Rydberg blockade on a 22-site patch of the maple-leaf lattice, at detuning Δ = −1

22 atoms sit on a triangular grid of spacing 1 (dots are empty):
 .   1   2   .   .
   3   4   .   5   6
 .   7   8   9  10
  11  12  13  14   .
15  16   .  17  18
  19  20  21  22   .
A radius of 1.3 blockades 42 pairs. No such pair may be doubly excited. In units of half the Rabi frequency, H = −Σ σˣᵢ − Δk on the allowed configurations, where k counts excited atoms and Δ = −1. Bound the lowest energy E₀.

Bounds, including those on Hψ/ψ, ⟨k⟩ and the cliques' levels, are rounded outwards (lower ones down, upper ones up). Widths come from the printed bounds.

Keeping the blockade only inside the cliques {1,2,4}, {3}, {5,6,10}, {7,8,12}, {9,13,14}, {11,15,16}, {17,18,22}, {19}, {20,21} enlarges the space, which can only lower the energy. Each clique is then a superatom whose drive grows as √size, with lowest level −(−1 + √(1 + 4×3))/2 > −1.303, −(−1 + √(1 + 4×2))/2 = −1 and −(−1 + √(1 + 4×1))/2 > −0.619, so E₀ ≥ −6×1.303 − 1 − 2×0.619 = −10.056.

Off-diagonal elements are ≤ 0, so E₀ ≥ min Hψ/ψ for any ψ > 0 (Barta). The N(k) configurations with k excitations leave at most F(k) atoms free to be excited. Take ψ = 0.45ᵏ. Then Hψ/ψ (last column) is lowest for an excited set that leaves the most free:
k | N | such a set | its free atoms | F | −k/0.45 + k − 0.45F ≥
0 | 1 | {} | {1…22} | 22 | −9.9
1 | 22 | {2} | {3,5…22} | 19 | −9.78
2 | 189 | {2,3} | {5,6,8…22} | 17 | −10.1
3 | 811 | {2,3,6} | {8,9,11…22} | 14 | −9.97
4 | 1844 | {2,3,11,19} | {5,6,8,9,10,13,14,17,18,21,22} | 11 | −9.84
5 | 2181 | {2,3,6,11,19} | {8,9,13,14,17,18,21,22} | 8 | −9.72
6 | 1248 | {2,3,11,18,19,21} | {5,6,8,9,10,13} | 6 | −10.04
7 | 300 | {2,3,6,9,12,15,20} | {17,18,22} | 3 | −9.91
8 | 22 | {2,3,5,8,11,14,19,21} | {} | 0 | −9.78
So this ψ gives E₀ ≥ −10.10. From above, ψ = 0.4ᵏ weights the rows by N×0.16ᵏ, mostly k = 0 (7.1%), k = 1 (24.9%), k = 2 (34.2%), k = 3 (23.5%), k = 4 (8.5%) and k = 5 (1.6%). The unrounded weights give ⟨k⟩ ≥ 2.070, so E₀ ≤ −(−1 + 2/0.4)⟨k⟩ ≤ −8.28.

Now let ψ be any function of k. Barta gives E₀ ≥ −9.93 if every ratio r(k) = ψ(k+1)/ψ(k) has F(k)r(k) ≤ 9.93 + k − k/r(k−1). Rounding each down:
  r(0) = 9.93/22 → 0.4513
  r(1) = (9.93 + 1 − 1/0.4513)/19 → 0.4586
  r(2) = (9.93 + 2 − 2/0.4586)/17 → 0.4452
  r(3) = (9.93 + 3 − 3/0.4452)/14 → 0.4422
  r(4) = (9.93 + 4 − 4/0.4422)/11 → 0.444
  r(5) = (9.93 + 5 − 5/0.444)/8 → 0.4585
  r(6) = (9.93 + 6 − 6/0.4585)/6 → 0.4739
  r(7) = (9.93 + 7 − 7/0.4739)/3 → 0.7196
and finally 9.93 + 8 − 8/0.7196 ≈ 6.8 ≥ 0. This is a tridiagonal eigenproblem with squared off-diagonals (k+1)F(k) = 22, 38, 51, 56, 55, 48, 42, 24. Rayleigh's upper bound replaces F(k) by its mean (k+1)N(k+1)/N(k), giving 22, 2²×189/22 ≈ 34.4, 3²×811/189 ≈ 38.6, 4²×1844/811 ≈ 36.4, 5²×2181/1844 ≈ 29.6, 6²×1248/2181 ≈ 20.6, 7²×300/1248 ≈ 11.8, 8²×22/300 ≈ 4.69.

Barta's and Rayleigh's bounds, each optimized separately, with parameters counted after symmetry and widths relative to the 8.3678 that driving provably gains:
  ψ(k), from the two tridiagonal eigenvalues (8 parameters): [−9.9260, −8.2868], 20%
  a factor per excited atom (22 parameters, 0.1 s): [−9.5882, −8.3531], 15%
  × a function of k (29 parameters, 0.4 s): [−9.1227, −8.3555], 9.2%
  × a factor per free atom (49 parameters, 2 s): [−8.4387, −8.3675], 0.85%
  × pair factors at distance 2 in the blockade graph (90 parameters, 9 s): [−8.4025, −8.3676], 0.42%
  eigenvector (all 6618 configurations): [−8.3679, −8.3678]

Elsewhere ψ(k) gives [−4.79, −4.45] at Δ = −4, [−13.34, −10.72] at Δ = 0, [−23.69, −19.14] at Δ = 2 and [−161.20, −160.23] at Δ = 20. For large Δ the ends approach −8Δ − 24/Δ and −8Δ − 4.69/Δ.